Choosing operators to bound an ionization energy: 7 electrons in 6 orbitals of Mn(NH₃)₂(CO)₂ with its C12–O13 bond stretched to 2.35 Å

Mn(NH₃)₂(CO)₂, tetrahedral at the metal, with its C12–O13 bond stretched from 1.15 to 2.35 Å. Bond lengths in Å: Mn–C12 1.91. We keep 7 electrons in 6 localized ROHF/6-31G orbitals of the doublet, and freeze the other 66. Filled in the mean field: 1 = s(O13), 2 = σ(Mn–C12), 3 = p(O13). Half filled: 4 = d(Mn). Empty: 5 = p(C12), 6 = σ*(C12–O13).

Let a_p and b_p remove an up and a down electron from orbital p, and E_pq = a_p†a_q + b_p†b_q. Then H = Σ h_pq E_pq + ½ Σ (pq|rs) (E_pq E_rs − δ_qr E_ps) is defined by these rounded integrals, with h_pq = h_qp and (pq|rs) = (qp|rs) = (rs|pq). Any others are set to zero. That can drop small repulsion integrals, apart from their mean field, which we add to h. With that and the rounding, this H is only a model of the active space. Energies are in millihartree.
h11 = −3837, h22 = −2141, h33 = −3148, h44 = −1576, h55 = −1823, h66 = −2997, h12 = 87, h14 = −9, h16 = 73, h24 = −22, h26 = −400, h35 = 71, h46 = −129
(11|11) = 792, (11|22) = 262, (11|33) = 755, (11|44) = 128, (11|55) = 214, (11|66) = 696, (22|22) = 477, (22|33) = 257, (22|44) = 322, (22|55) = 464, (22|66) = 319, (33|33) = 778, (33|44) = 129, (33|55) = 215, (33|66) = 649, (44|44) = 741, (44|55) = 281, (44|66) = 154, (55|55) = 592, (55|66) = 285, (66|66) = 682
(12|12) = 15, (13|13) = 153, (16|16) = 133, (23|23) = 5, (24|24) = 20, (25|25) = 23, (26|26) = 80, (36|36) = 34, (46|46) = 5, (56|56) = 9
(11|14) = 6, (11|16) = 11, (11|24) = 25, (11|26) = 151, (11|35) = −34, (11|46) = 41, (22|12) = −5, (22|16) = −33, (22|24) = 7, (22|26) = −74, (22|35) = 8, (22|46) = −8, (33|12) = −8, (33|14) = 5, (33|16) = −7, (33|24) = 24, (33|26) = 136, (33|35) = −35, (33|46) = 37, (44|14) = −6, (44|16) = −11, (44|24) = −83, (44|26) = −46, (44|35) = 6, (44|46) = −28, (55|16) = −31, (55|24) = 19, (55|26) = −96, (55|35) = 16, (55|46) = −11, (66|12) = −11, (66|16) = −20, (66|24) = 28, (66|26) = 116, (66|35) = −24, (66|46) = 35
(12|16) = 44, (13|15) = −10, (13|36) = −7, (14|16) = 11, (23|36) = 12, (25|56) = −7, (26|35) = −12, (26|46) = 16

Let E₁ be the lowest energy of this finite-basis H for 7 electrons with total spin 1/2 (sector 1), and E₂ that for 6 electrons with total spin 1 (sector 2), in the same orbitals. To bound E₂ − E₁ we need both energies from both sides. ⟨H⟩ is linear in the moments γ_pq = ⟨E_pq⟩ and Γ(pq|rs) = ⟨E_pq E_rs⟩ − δ_qr γ_ps, the spin-free one- and two-electron reduced density matrices (RDMs). As H is real, we can take the state to be real, with γ_pq = γ_qp and Γ(pq|rs) = Γ(rs|pq) = Γ(qp|sr). Minimizing ⟨H⟩ over all values of the moments that meet a chosen set of necessary conditions is a semidefinite program, and gives a lower bound (the variational 2-RDM method, or bootstrap).

Our operators are the excitations E_pq, the triplet excitations M_pq = √6 b_p†a_q, the singlet pairs S_pq = b_q a_p + b_p a_q, the triplet pairs T_pq = √6 a_q a_p, the hole pairs S† and T†, and c_p = √2 a_p and c†. The square roots only clear fractions. Averaging a state over all directions of its spin leaves γ and Γ unchanged, so we always do so, for trial states too. Then γ and Γ determine the averages of our operators' products. Normal ordering gives
⟨S_pq†S_rs⟩ = Γ(pr|qs) + Γ(ps|qr)
For holes, add 2δ_pq w_rs + 2δ_rs w_pq − δ_ps w_rq − δ_rq w_ps to each Γ(pq|rs), where w = δ − γ.

The N-representability conditions that we impose are:
- Sum rules, two for the number of electrons and one for the total spin: in sector 1, Σ γ_pp = 7, Σ_r Γ(pq|rr) = 6γ_pq and Σ Γ(pq|qp) = −12, and in sector 2, Σ γ_pp = 6, Σ_r Γ(pq|rr) = 5γ_pq and Σ Γ(pq|qp) = −10.
- Box bounds: 0 ≤ γ_pp ≤ 2, 0 ≤ Γ(pp|qq) ≤ 4, and any other γ is within ±1 and Γ within ±2.
- ⟨A†A⟩ ≥ 0 for each single operator A above.
- The square O†O has ⟨O†O⟩ ≥ 0 for every real combination O of the operators in a chosen basis, so that their moment matrix ⟨A†B⟩ is positive semidefinite. It has a block for each type of operator, and the constant 1 counts as type E. Complete blocks give the P (S, T), Q (S†, T†) and G (E, M) conditions.

This H is small enough to diagonalize, so we do that first. To make a trial state for each sector, we take the main kets of its exact lowest state, and optimize and round their amplitudes. Each trial state, which we don't normalize, gives an upper bound. In its kets, pq creates the singlet pair a_p†b_q† + a_q†b_p†, pp creates a_p†b_p†, and a lone p creates a_p†.
ψ₁ = 20|11 22 33 4⟩ + 19|11 22 35 4⟩ + 19|11 26 35 4⟩ + 6|11 22 35 6⟩ + 5|11 25 36 4⟩ + 4|11 26 33 4⟩ + 2|11 22 34 5⟩ + 2|11 22 36 5⟩ − 2|11 24 35 6⟩ + 2|11 26 34 5⟩ − 2|11 33 66 4⟩ − |11 35 44 2⟩ + |16 22 35 4⟩ − |22 33 66 4⟩
Its energy is U₁ ≈ −11948.653, and its correlation energy, counted from its first ket, is 56. The orbitals hold 2.00, 1.47, 1.19, 0.98, 0.81 and 0.55 electrons.

ψ₂ = 50|11 22 3 4⟩ + 29|11 22 3 6⟩ + 29|11 26 3 4⟩ − 18|11 24 3 6⟩ − 13|11 66 3 4⟩ + 11|11 36 2 4⟩ − 4|11 66 2 3⟩ + 2|11 44 2 3⟩ − 2|14 22 3 6⟩ − 2|22 66 3 4⟩ + |12 66 3 4⟩
Its energy is U₂ ≈ −11743.685. The orbitals hold 2.00, 1.49, 1.00, 0.87, 0.00 and 0.65 electrons, each rounded separately. We also solve each sector with complete blocks beforehand, and use those bounds and the exact energies to decide when to stop.

Each sector's gap is its U minus its lower bound, a gain is a rise of that bound, and the window on E₂ − E₁ is the sum of the two gaps. We use one basis for both sectors. We start with these operators in the basis:
Complete blocks: E, M
The bounds are then −12021.8 and −11794.5.

At each step we look for single operators or groups of up to three that would rule out either sector's minimizer, and shortlist them by cheap estimates that use the trial states. We try each candidate by solving both sectors again, and keep the one that narrows the window most per operator. Those that we show or work through are picked afterwards: the winner, the best for each sector alone, and a sample that favours the better ones. We give each with the lowest eigenvalue that its block would have at each sector's minimizer. It can gain only where that is negative. Choices are made before rounding, and ties or very near ties are broken arbitrarily. Gains, losses and computed bounds follow from the rounded gaps, so a very small gain or loss shows as zero. Moments, matrix entries, weights and other diagnostics are each rounded from unrounded values, so they can disagree in the last digits, or show as zero when small. Numbers are computed in floating point unless they are called proved. Proved bounds are rounded outwards, and their differences come from the printed numbers. By the minimizer we mean the optimal moments, taken near their analytic centre if they aren't unique.

The dual solution is a certificate: it writes ⟨H⟩ as the bound plus nonnegative terms, such as weighted squares. A term's slack is its value in ψ, so the slacks add up to the gap and show where the bound, or ψ, falls short. In a tight certificate, an operator's square can therefore have a large weight only if the operator nearly annihilates ψ. A certificate's split into squares isn't unique, so squares that we quote in different places can come from different splits.

Step 1. The gaps are 73.1 and 50.8. We try 18 candidates, and show 9.
Sector 2. Terms with most slack, taking at most one from each block: the square of M13 − 0.2 M31 − 0.06 M23 − 0.03 M15 + … with weight 79 has 10; the square of E16 − 0.33 E55 − 0.32 E22 + 0.55 + … with weight 213 has 8.
The minimizer in sector 1 has Γ(13|13) = −0.18 (0.00 in ψ₁; coefficient 153 in ⟨H⟩, counting every term with this moment), Γ(33|33) = 0.23 (0.37 in ψ₁), γ11 = 1.96, γ33 = 1.11 and Γ(11|11) = 1.95. For O = S33† + 0.9 S11†,
⟨O†O⟩ = [4 − 4γ33 + 2Γ(33|33)] + 0.81[4 − 4γ11 + 2Γ(11|11)] + 3.6Γ(13|13) = 0.02 + 0.05 − 0.65 = −0.58, against 0.001 in ψ₁.
add | eigenvalue in sector 1 | in sector 2 | gain in sector 1 | in sector 2
S22, S66 | 0.078 | −0.15 | 0.0 | 0.7
S33, S55, S66 | −0.69 | −0.22 | 2.0 | 0.9
S35, S55, S66 | −0.53 | −0.16 | 3.0 | 0.5
S55, S66 | −0.46 | −0.16 | 1.5 | 0.4
S11†, S22†, S33† | −0.59 | −0.57 | 18.7 | 18.1
S11†, S33† | −0.34 | −0.34 | 18.1 | 17.0
S11†, S66† | −0.083 | −0.055 | 2.2 | 1.7
S22†, S44† | −0.41 | 0.15 | 1.3 | 0.0
S24†, S44† | −0.13 | 0.028 | 2.6 | 0.0
We keep S11† and S33†. Since S11† puts an electron into the nearly full s(O13), it nearly annihilates ψ₁, and its square averages to only 0.0017 there. The new certificate in sector 1 has S11† in the square of S11† + 0.82 S33†, with weight 46, and its cross terms with S11† supply all of the coefficient 153 of Γ(13|13) in ⟨H⟩.

Step 2. The gaps are 55.0 and 33.8. We try 17 candidates, and show 6.
Sector 1. Terms with most slack: the square of E55 + 0.92 E22 + 0.6 E44 − 2.33 + … with weight 297 has 14; the square of M24 − 0.57 M11 + 0.56 M46 − 0.48 M42 + … with weight 4.7 has 4.3.
The minimizer in sector 1 has Γ(36|36) = −0.33 (0.00 in ψ₁; coefficient 34 in ⟨H⟩), γ66 = 0.78 (0.55 in ψ₁), Γ(33|33) = 0.27 (0.37 in ψ₁), γ33 = 1.12 and Γ(66|66) = 0.09. For O = S33† + 0.5 S66†,
⟨O†O⟩ = [4 − 4γ33 + 2Γ(33|33)] + 0.25[4 − 4γ66 + 2Γ(66|66)] + 2Γ(36|36) = 0.06 + 0.27 − 0.66 = −0.33, against 0.45 in ψ₁.
add | eigenvalue 1 | eigenvalue 2 | gain 1 | gain 2
S22, S66 | 0.048 | −0.21 | 0.0 | 0.8
S22†, S44†, S66† | −1.2 | −0.75 | 7.3 | 6.8
S22†, S66† | −0.75 | −0.64 | 5.6 | 6.8
S26† | −0.00015 | −0.0056 | 0.0 | 0.1
S55† | −0.020 | −0.00078 | 0.2 | 0.0
S66† | −0.35 | −0.11 | 3.7 | 5.5
We keep S66†, which puts a singlet pair into σ*(C12–O13).

Step 3. The gaps are 51.3 and 28.33. We try 17 candidates, and show 6.
Sector 2. Slack in each block or other part of the certificate, leaving out any that rounds to zero: single operators 0.5, E 16.0, M 10.4, S† 1.4.
The minimizer in sector 2 has Γ(16|16) = −0.10 (−0.03 in ψ₂; coefficient 133 in ⟨H⟩) and Γ(12|16) = −0.04 (0.02 in ψ₂; coefficient 88 in ⟨H⟩). For A = S11†, B = S26† and C = S66†,
⟨A†A⟩ = 4 − 4γ11 + 2Γ(11|11) = 0.03
⟨A†B⟩ = 2Γ(12|16) = −0.07, ⟨B†B⟩ = 2 − γ22 − γ66 + Γ(22|66) + Γ(26|62) = 0.67
⟨A†C⟩ = 2Γ(16|16) = −0.21, ⟨B†C⟩ = −2γ26 + 2Γ(26|66) = −0.87, ⟨C†C⟩ = 4 − 4γ66 + 2Γ(66|66) = 1.50
So O = A + 0.6B + 0.5C has ⟨O†O⟩ = −0.17, against 0.008 in ψ₂.
add | eigenvalue 1 | eigenvalue 2 | gain 1 | gain 2
S22, S55 | −0.16 | −0.10 | 2.4 | 1.65
S22†, S55† | −0.63 | −0.29 | 4.1 | 1.82
S24† | −0.11 | −0.0048 | 0.3 | 0.11
S26† | −0.15 | −0.11 | 5.4 | 5.73
S46† | −0.030 | −0.041 | 0.8 | 1.32
S55† | −0.038 | −0.000002 | 0.4 | 0.00
We keep S26†, which puts a singlet pair into σ(Mn–C12) and σ*(C12–O13).

Step 4. The gaps are 45.9 and 22.60. We try 16 candidates, and show 6.
The minimizer in sector 1 has Γ(23|23) = −0.19 (0.00 in ψ₁; coefficient 5 in ⟨H⟩), Γ(33|33) = 0.26 (0.37 in ψ₁), γ22 = 1.54 (1.47 in ψ₁), γ33 = 1.13 and Γ(22|22) = 1.12. For O = S33† + 0.9 S22†,
⟨O†O⟩ = [4 − 4γ33 + 2Γ(33|33)] + 0.81[4 − 4γ22 + 2Γ(22|22)] + 3.6Γ(23|23) = 0.00 + 0.06 − 0.68 = −0.62, against 0.006 in ψ₁.
add | eigenvalue 1 | eigenvalue 2 | gain 1 | gain 2
S22, S55 | −0.17 | −0.11 | 2.3 | 1.74
S22, S55, S66 | −0.68 | −0.41 | 3.7 | 3.86
S22, S66 | 0.027 | −0.19 | 0.0 | 1.60
S22† | −0.43 | −0.36 | 2.1 | 1.52
S22†, S55† | −0.65 | −0.37 | 3.9 | 1.81
S46† | −0.019 | −0.030 | 0.6 | 0.83
We keep S22†, which puts a singlet pair into σ(Mn–C12).

Step 5. The gaps are 43.8 and 21.08. We try 14 candidates, and show 9.
The minimizer in sector 2 has Γ(26|26) = −0.33 (−0.20 in ψ₂; coefficient 80 in ⟨H⟩), Γ(66|66) = 0 (0.06 in ψ₂) and Γ(22|22) = 1.15. For O = S66 + 0.3 S22,
⟨O†O⟩ = 2Γ(66|66) + 0.18Γ(22|22) + 1.2Γ(26|26) = 0.000 + 0.207 − 0.396 = −0.189, against 0.063 in ψ₂.
add | eigenvalue 1 | eigenvalue 2 | gain 1 | gain 2
S22, S55 | −0.17 | −0.11 | 2.3 | 1.92
S22, S55, S66 | −0.60 | −0.41 | 3.2 | 3.79
S22, S66 | 0.0095 | −0.17 | 0.0 | 1.47
S14† | −0.0056 | −0.0063 | 0.0 | 0.02
S16† | −0.010 | −0.0047 | 0.4 | 0.18
S35† | −0.052 | −0.0063 | 0.9 | 0.36
S44† | −0.53 | −0.035 | 1.9 | 0.02
S44†, S55† | −0.80 | −0.11 | 3.4 | 0.37
S55† | −0.29 | −0.069 | 1.8 | 0.29
We keep S22, S55 and S66. To see why S66 and S22 go together, note that S66|11 66 3 4⟩ = S22|11 22 3 4⟩. These kets have amplitudes −13 and 50 in ψ₂, so they cancel in S66 + 0.26 S22. Its square averages to 0.049 in ψ₂, against 0.12 for S66 alone. The new certificate in sector 2 has S22 in the square of S66 + 0.89 S55 + 0.34 S22, with weight 13, and its cross terms with S22 supply 16 of the coefficient 23 of Γ(25|25) in ⟨H⟩.

Step 6. The gaps are 40.6 and 17.29. We try 25 candidates, and show 7.
The minimizer in sector 2 has Γ(24|64) = 0.18 (0.01 in ψ₂; coefficient 0 in ⟨H⟩) and Γ(24|44) = 0.08 (0.02 in ψ₂; coefficient −166 in ⟨H⟩). For A = S44†, B = S24† and C = S26†,
⟨A†A⟩ = 4 − 4γ44 + 2Γ(44|44) = 0.52
⟨A†B⟩ = −2γ24 + 2Γ(24|44) = 0.519, ⟨B†B⟩ = 2 − γ22 − γ44 + Γ(22|44) + Γ(24|42) = 0.56
⟨A†C⟩ = 2Γ(24|64) = 0.36, ⟨B†C⟩ = −γ46 + Γ(22|46) + Γ(24|62) = 0.03, ⟨C†C⟩ = 2 − γ22 − γ66 + Γ(22|66) + Γ(26|62) = 0.70
So O = A − 0.8B − 0.4C has ⟨O†O⟩ = −0.11, against 0.14 in ψ₂.
add | eigenvalue 1 | eigenvalue 2 | gain 1 | gain 2
S11 | −0.0012 | −0.0018 | 0.0 | 0.03
S12 | −0.00079 | −0.0022 | 0.0 | 0.04
S16 | −0.0027 | −0.0014 | 0.0 | 0.02
S24 | −0.0088 | −0.013 | 0.1 | 0.14
S26, S44 | −0.43 | −0.31 | 1.3 | 4.39
S24†, S44† | −0.55 | −0.19 | 6.5 | 1.14
S44† | −0.49 | −0.12 | 1.2 | 0.46
We keep S24† and S44†. Note that S44†|11 22 35 6⟩ = 2 S24†|11 26 35 4⟩. These kets have amplitudes 6 and 19 in ψ₁, so they cancel in S44† − 0.63 S24†. Its square averages to 0.0080 in ψ₁, against 0.10 for S44† alone. The new certificate in sector 1 has S24† in the square of S44† − 0.56 S24† + 0.13 S22† − 0.11 S26† + …, with weight 34, and its cross terms with S24† supply −77 of the coefficient −166 of Γ(24|44) in ⟨H⟩.

Step 7. The gaps are 34.1 and 16.15. We try 23 candidates, and show 8.
Sector 2. The off-diagonal moments that lower the minimizer's energy most, relative to ψ₂, are Γ(24|44) = 0.10 (0.02 in ψ₂; coefficient −166 in ⟨H⟩), Γ(26|66) = −0.181 (−0.148 in ψ₂; coefficient 232 in ⟨H⟩) and Γ(26|26) = −0.28 (−0.20 in ψ₂; coefficient 80 in ⟨H⟩).
The minimizer in sector 2 has Γ(26|26) = −0.28 (−0.20 in ψ₂; coefficient 80 in ⟨H⟩). For A = S66, B = S22 and C = S12,
⟨A†A⟩ = 2Γ(66|66) = 0.1420
⟨A†B⟩ = 2Γ(26|26) = −0.5696, ⟨B†B⟩ = 2Γ(22|22) = 2.285
⟨A†C⟩ = 2Γ(16|26) = −0.039, ⟨B†C⟩ = 2Γ(12|22) = −0.05, ⟨C†C⟩ = Γ(11|22) + Γ(12|21) = 1.52
So O = A + 0.25B + 0.03C has ⟨O†O⟩ = −0.0017, against 0.045 in ψ₂.
add | eigenvalue 1 | eigenvalue 2 | gain 1 | gain 2
S12 | −0.0013 | −0.0018 | 0.0 | 0.04
S26 | −0.055 | −0.10 | 0.4 | 1.23
S35 | −0.083 | −0.022 | 1.0 | 0.10
S12† | −0.011 | −0.0056 | 0.0 | 0.01
S46† | −0.029 | −0.075 | 0.6 | 1.17
S55† | −0.036 | −0.0090 | 0.2 | 0.05
T14†, T16†, T26† | −0.018 | −0.0079 | 0.0 | 0.21
T16†, T26† | −0.0079 | −0.0033 | 0.0 | 0.14
We keep S46†, which puts a singlet pair into d(Mn) and σ*(C12–O13).

Step 8. The gaps are 33.5 and 14.98. We try 22 candidates, and show 11.
Sector 1. Slack by part: single operators 1.1, E 21.3, M 8.3, S 0.5, S† 2.3.
Sector 1. Terms with most slack: the square of E55 + 0.96 E22 + 0.77 E44 − 2.5 + … with weight 291 has 11; the square of M11 − 0.97 M22 + 0.6 M26 + 0.52 M16 + … with weight 5.3 has 2.7.
The minimizer in sector 2 has Γ(46|66) = −0.044 (0.00 in ψ₂; coefficient 70 in ⟨H⟩), Γ(26|26) = −0.278 (−0.20 in ψ₂; coefficient 80 in ⟨H⟩), Γ(22|22) = 1.14, Γ(24|26) = 0.07, Γ(44|66) = 0.49, Γ(46|64) = −0.43 and Γ(66|66) = 0.067. For O = S66 + 0.7 S46 + 0.2 S22,
⟨O†O⟩ = 2Γ(66|66) + 0.49[Γ(44|66) + Γ(46|64)] + 0.08Γ(22|22) + 2.8Γ(46|66) + 0.8Γ(26|26) + 0.56Γ(24|26) = 0.134 + 0.029 + 0.091 − 0.123 − 0.222 + 0.039 = −0.052, against 0.086 in ψ₂.
add | eigenvalue 1 | eigenvalue 2 | gain 1 | gain 2
S16 | −0.0034 | −0.0016 | 0.0 | 0.02
S24 | −0.011 | −0.027 | 0.0 | 0.29
S25, S45, S56 | −0.16 | −0.023 | 0.9 | 0.29
S25, S56 | −0.14 | −0.022 | 0.7 | 0.29
S26 | −0.051 | −0.11 | 0.5 | 1.38
S35 | −0.076 | −0.019 | 1.0 | 0.08
S46 | −0.019 | −0.039 | 0.0 | 0.14
S12† | −0.0088 | −0.019 | 0.0 | 0.02
S14† | −0.0030 | −0.0067 | 0.0 | 0.05
S35† | −0.044 | −0.0086 | 0.8 | 0.24
T16†, T26† | −0.0033 | −0.00080 | 0.0 | 0.00
We keep S26, which takes a singlet pair from σ(Mn–C12) and σ*(C12–O13). Note that S66|11 66 3 4⟩ = S26|11 26 3 4⟩. These kets have amplitudes −13 and 29 in ψ₂, so they cancel in S66 + 0.45 S26. Its square averages to 0.010 in ψ₂, against 0.12 for S66 alone. The new certificate in sector 2 has S26 in the square of S66 − 0.72 S55 + 0.33 S26 + 0.05 S22, with weight 16.

Step 9. The gaps are 33.0 and 13.60. We try 22 candidates, and show 7.
Sector 2. Slack by part: box bounds 0.1, single operators 1.2, E 6.4, M 4.5, S 0.7, S† 0.7.
Sector 2. Terms with most slack: the square of M11 − 0.45 M22 + 0.28 M55 − 0.22 M62 + … with weight 24 has 2.7; the square of E55 + 0.97 E22 + 0.72 E44 − 2.45 + … with weight 330 has 2.6; the square of S36 with weight 25 has 0.9.
The minimizer in sector 2 has Γ(46|46) = −0.11 (0.00 in ψ₂; coefficient 5 in ⟨H⟩), Γ(44|44) = 0 and Γ(66|66) = 0.08. For O = S44 + 0.7 S66,
⟨O†O⟩ = 2Γ(44|44) + 0.98Γ(66|66) + 2.8Γ(46|46) = 0.00 + 0.08 − 0.31 = −0.23, against 0.053 in ψ₂.
add | eigenvalue 1 | eigenvalue 2 | gain 1 | gain 2
S25, S56 | −0.19 | −0.035 | 1.5 | 0.49
S33 | −0.028 | −0.14 | 0.1 | 0.49
S35 | −0.061 | −0.031 | 0.8 | 0.13
S44 | −0.081 | −0.23 | 0.1 | 1.94
S14† | −0.0031 | −0.0089 | 0.0 | 0.06
T14†, T24†, T26† | −0.015 | −0.010 | 0.0 | 0.04
T14†, T26† | −0.014 | −0.0085 | 0.0 | 0.03
We keep S44, which takes a singlet pair from d(Mn).

Step 10. The gaps are 32.9 and 11.66. We try 21 candidates, and show 8.
The minimizer in sector 1 has Γ(56|65) = −0.26 (0.00 in ψ₁; coefficient 9 in ⟨H⟩) and Γ(22|55) = 0.87 (1.12 in ψ₁). For A = S25, B = S56 and C = S45,
⟨A†A⟩ = Γ(22|55) + Γ(25|52) = 0.26
⟨A†B⟩ = Γ(25|56) + Γ(26|55) = 0.42, ⟨B†B⟩ = Γ(55|66) + Γ(56|65) = 0.20
⟨A†C⟩ = Γ(24|55) + Γ(25|54) = −0.13, ⟨B†C⟩ = Γ(45|56) + Γ(46|55) = 0.05, ⟨C†C⟩ = Γ(44|55) + Γ(45|54) = 0.73
So O = A − B + 0.2C has ⟨O†O⟩ = −0.42, against 0.12 in ψ₁.
add | eigenvalue 1 | eigenvalue 2 | gain 1 | gain 2
S11 | −0.00094 | −0.0012 | 0.0 | 0.03
S24 | −0.011 | −0.024 | 0.1 | 0.25
S25, S45, S56 | −0.21 | −0.061 | 1.8 | 0.59
S33 | −0.031 | −0.16 | 0.1 | 0.42
S35 | −0.065 | −0.036 | 0.9 | 0.21
S12† | −0.0078 | −0.017 | 0.1 | 0.02
T14†, T16†, T26† | −0.017 | −0.0079 | 0.1 | 0.03
T14†, T26† | −0.017 | −0.0068 | 0.1 | 0.02
We keep S35, which takes a singlet pair from p(O13) and p(C12).

Step 11. The gaps are 32.0 and 11.45. We try 20 candidates, and show 8.
The minimizer in sector 1 has Γ(56|65) = −0.28 (0.00 in ψ₁; coefficient 9 in ⟨H⟩), Γ(25|56) = −0.01 (−0.14 in ψ₁; coefficient −14 in ⟨H⟩), Γ(22|55) = 0.86 (1.12 in ψ₁), Γ(25|52) = −0.61, Γ(26|55) = 0.44 and Γ(55|66) = 0.47. For O = S56 − 0.9 S25,
⟨O†O⟩ = [Γ(55|66) + Γ(56|65)] + 0.81[Γ(22|55) + Γ(25|52)] − 1.8[Γ(25|56) + Γ(26|55)] = 0.19 + 0.20 − 0.77 = −0.38, against 0.16 in ψ₁.
add | eigenvalue 1 | eigenvalue 2 | gain 1 | gain 2
S14 | −0.00054 | −0.00072 | 0.0 | 0.02
S25, S56 | −0.21 | −0.023 | 1.6 | 0.35
S33 | −0.019 | −0.16 | 0.0 | 0.38
S46 | −0.015 | −0.065 | 0.0 | 0.18
S16† | −0.022 | −0.0053 | 0.4 | 0.30
S35† | −0.019 | −0.012 | 0.5 | 0.21
T12†, T14†, T26† | −0.022 | −0.0058 | 0.1 | 0.01
T14†, T26† | −0.012 | −0.0047 | 0.0 | 0.01
We keep S25 and S56.

Step 12. The gaps are 30.4 and 11.10. We try 24 candidates, and show 6.
The minimizer in sector 1 has γ24 = −0.20 (−0.08 in ψ₁; coefficient −44 in ⟨H⟩) and γ66 = 0.68 (0.55 in ψ₁). For A = S16†, B = S44† and C = S24†,
⟨A†A⟩ = 2 − γ11 − γ66 + Γ(11|66) + Γ(16|61) = 0
⟨A†B⟩ = 2Γ(14|64) = −0.021, ⟨B†B⟩ = 4 − 4γ44 + 2Γ(44|44) = 0.233
⟨A†C⟩ = Γ(12|64) + Γ(14|62) = −0.002, ⟨B†C⟩ = −2γ24 + 2Γ(24|44) = 0.390, ⟨C†C⟩ = 2 − γ22 − γ44 + Γ(22|44) + Γ(24|42) = 0.67
So O = A + 0.8B − 0.4C has ⟨O†O⟩ = −0.025, against 0.0049 in ψ₁.
add | eigenvalue 1 | eigenvalue 2 | gain 1 | gain 2
S36 | −0.0062 | −0.037 | 0.0 | 0.50
S16† | −0.025 | −0.0059 | 0.4 | 0.31
S23†, S36† | −0.12 | 0 | 1.4 | 0.00
S23†, S36†, S45† | −0.14 | 0 | 1.6 | 0.00
S55† | −0.017 | −0.0049 | 0.1 | 0.03
T12†, T14†, T26† | −0.023 | −0.0033 | 0.1 | 0.01
We keep S16†, which puts a singlet pair into s(O13) and σ*(C12–O13). Note that S16†|16 22 35 4⟩ = S26†|11 26 35 4⟩. These kets have amplitudes 1 and 19 in ψ₁, so they cancel in S16† − 0.053 S26†. Its square averages to 0.00016 in ψ₁, against 0.0034 for S16† alone. The new certificate in sector 1 has S16† in the square of S16† − 0.39 S11† − 0.1 S26† − 0.025 S66† + …, with weight 111, and its cross terms with S16† supply −11 of the coefficient −40 of Γ(16|66) in ⟨H⟩.

Step 13. The gaps are 30.0 and 10.79. We try 24 candidates, and show 8.
The minimizer in sector 2 has Γ(26|53) = −0.066 (0.00 in ψ₂; coefficient −24 in ⟨H⟩), Γ(33|66) = 0.564 (0.65 in ψ₂), Γ(22|55) = 0.011, Γ(23|56) = 0.027, Γ(25|52) = −0.008 and Γ(36|63) = −0.564. For O = S25 + S36,
⟨O†O⟩ = [Γ(22|55) + Γ(25|52)] + [Γ(33|66) + Γ(36|63)] + 2[Γ(23|56) + Γ(26|53)] = 0.003 + 0.000 − 0.078 = −0.075, against 0.037 in ψ₂.
add | eigenvalue 1 | eigenvalue 2 | gain 1 | gain 2
S34, S36, S45 | −0.14 | −0.055 | 0.7 | 0.77
S34, S45 | −0.13 | −0.031 | 0.6 | 0.30
S36 | −0.0043 | −0.038 | 0.0 | 0.53
S12† | −0.015 | −0.016 | 0.1 | 0.06
S23†, S36† | −0.11 | 0 | 1.3 | 0.00
S23†, S36†, S45† | −0.13 | 0 | 1.5 | 0.00
S35† | −0.014 | −0.0094 | 0.5 | 0.23
T16†, T26† | −0.00042 | −0.0022 | 0.0 | 0.03
We keep S35†, which puts a singlet pair into p(O13) and p(C12).

Step 14. The gaps are 29.47 and 10.56. We try 24 candidates, and show 8.
The minimizer in sector 2 has Γ(46|66) = −0.036 (0.00 in ψ₂; coefficient 70 in ⟨H⟩), Γ(26|66) = −0.189 (−0.15 in ψ₂; coefficient 232 in ⟨H⟩), Γ(22|66) = 0.62, Γ(24|66) = −0.240, Γ(26|62) = 0.20, Γ(26|64) = 0.272, Γ(44|66) = 0.501, Γ(46|64) = −0.482 and Γ(66|66) = 0.091. For O = S46 + S66 + 0.4 S26,
⟨O†O⟩ = [Γ(44|66) + Γ(46|64)] + 2Γ(66|66) + 0.16[Γ(22|66) + Γ(26|62)] + 4Γ(46|66) + 0.8[Γ(24|66) + Γ(26|64)] + 1.6Γ(26|66) = 0.019 + 0.182 + 0.131 − 0.144 + 0.026 − 0.302 = −0.088, against 0.027 in ψ₂.
add | eigenvalue 1 | eigenvalue 2 | gain 1 | gain 2
S24 | −0.015 | −0.028 | 0.05 | 0.13
S33 | −0.0065 | −0.14 | 0.01 | 0.39
S34, S36, S45 | −0.14 | −0.056 | 0.69 | 0.80
S36 | −0.010 | −0.039 | 0.05 | 0.56
S46 | −0.027 | −0.050 | 0.04 | 0.17
S12† | −0.018 | −0.019 | 0.16 | 0.05
S23†, S36† | −0.11 | 0 | 1.23 | 0.00
S23†, S36†, S45† | −0.14 | 0 | 1.48 | 0.00
We keep S23† and S36†. Note that S36†|11 22 35 4⟩ = −S23†|11 26 35 4⟩. These kets have amplitudes 19 and 19 in ψ₁, so they cancel in S36† + S23†. Its square averages to 0.11 in ψ₁, against 0.35 for S36† alone. The new certificate in sector 1 has S23† in the square of S36† + 0.65 S23†, with weight 14, and its cross terms with S23† supply 18 of the coefficient 24 of Γ(23|36) in ⟨H⟩.

Step 15. The gaps are 28.24 and 10.56. We try 26 candidates, and show 6.
The minimizer in sector 2 has Γ(26|53) = −0.066 (0.00 in ψ₂; coefficient −24 in ⟨H⟩), Γ(33|66) = 0.563 (0.65 in ψ₂), Γ(22|55) = 0.010, Γ(23|56) = 0.027, Γ(25|52) = −0.008 and Γ(36|63) = −0.563. For O = S25 + S36,
⟨O†O⟩ = [Γ(22|55) + Γ(25|52)] + [Γ(33|66) + Γ(36|63)] + 2[Γ(23|56) + Γ(26|53)] = 0.002 + 0.000 − 0.078 = −0.076, against 0.037 in ψ₂.
add | eigenvalue 1 | eigenvalue 2 | gain 1 | gain 2
S36 | −0.041 | −0.039 | 0.29 | 0.56
S36, S45 | −0.14 | −0.051 | 0.63 | 0.65
S45 | −0.063 | −0.016 | 0.26 | 0.14
S15† | −0.0035 | 0 | 0.03 | 0.00
S34†, S45†, S56† | −0.20 | 0 | 0.79 | 0.00
S45† | −0.031 | 0 | 0.25 | 0.00
We keep S36, which takes a singlet pair from p(O13) and σ*(C12–O13).

With 21 operators added, the gaps are 27.95 and 10.00. We stop here, because little is left to gain in this way. Complete blocks would leave 24.87 and 8.32. This is what each of the earlier choices is now worth:
operators | loss in sector 1 if removed | in sector 2
S11†, S33† | 27.7 | 31.6
S66† | 10.1 | 11.51
S26† | 5.7 | 4.30
S22† | 4.4 | 2.17
S22, S55, S66 | 4.9 | 5.86
S24†, S44† | 5.7 | 0.72
S46† | 0.54 | 0.81
S26 | 1.21 | 2.50
S44 | 0.13 | 2.10
S35 | 0.52 | 0.09
S25, S56 | 1.74 | 0.93
S16† | 0.35 | 0.35
S35† | 0.47 | 0.26
S23†, S36† | 1.47 | 0.00

The sum-of-squares certificate for the conditions that we chose, rounded to rational numbers and verified in exact arithmetic, proves E₁ ≥ −11976.61. These are some of its main squares:
weight | operator | slack
487 | E44 + 0.52 E22 + 0.52 E55 − 1.99 + … | 3.3
200 | S11† − 0.2 S16† + 0.19 S33† + 0.15 S66† + … | 0.9
130 | E55 + 0.94 E22 − 0.7 E26 − 1.46 + … | 7.0
16 | S36† + 0.65 S23† | 1.2
Since S16† puts an electron into the nearly full s(O13), it nearly annihilates ψ₁, and its square averages to only 0.0034 there.

The sum-of-squares certificate for the conditions that we chose, rounded to rational numbers and verified in exact arithmetic, proves E₂ ≥ −11753.69. These are some of its main squares:
weight | operator | slack
493 | E44 + 0.66 E22 + 0.66 E55 − 2.05 + … | 1.5
197 | S11† + 0.19 S33† + 0.16 S66† + 0.13 S26† + … | 0.2
141 | E55 + 0.93 E22 − 0.52 E26 − 2.13 + … | 1.0
13 | E23 + 0.88 E63 − 0.61 E65 + 0.35 E36 + … | 1.2

With the trial states, we have proved −11976.61 ≤ E₁ ≤ −11948.65 and −11753.69 ≤ E₂ ≤ −11743.68, and so 194.96 ≤ E₂ − E₁ ≤ 232.93. In particular, sector 1 is the lower. This holds for this rounded H, and is not a bound for the real molecule. Our earlier diagonalization gave E₂ − E₁ ≈ 207.93.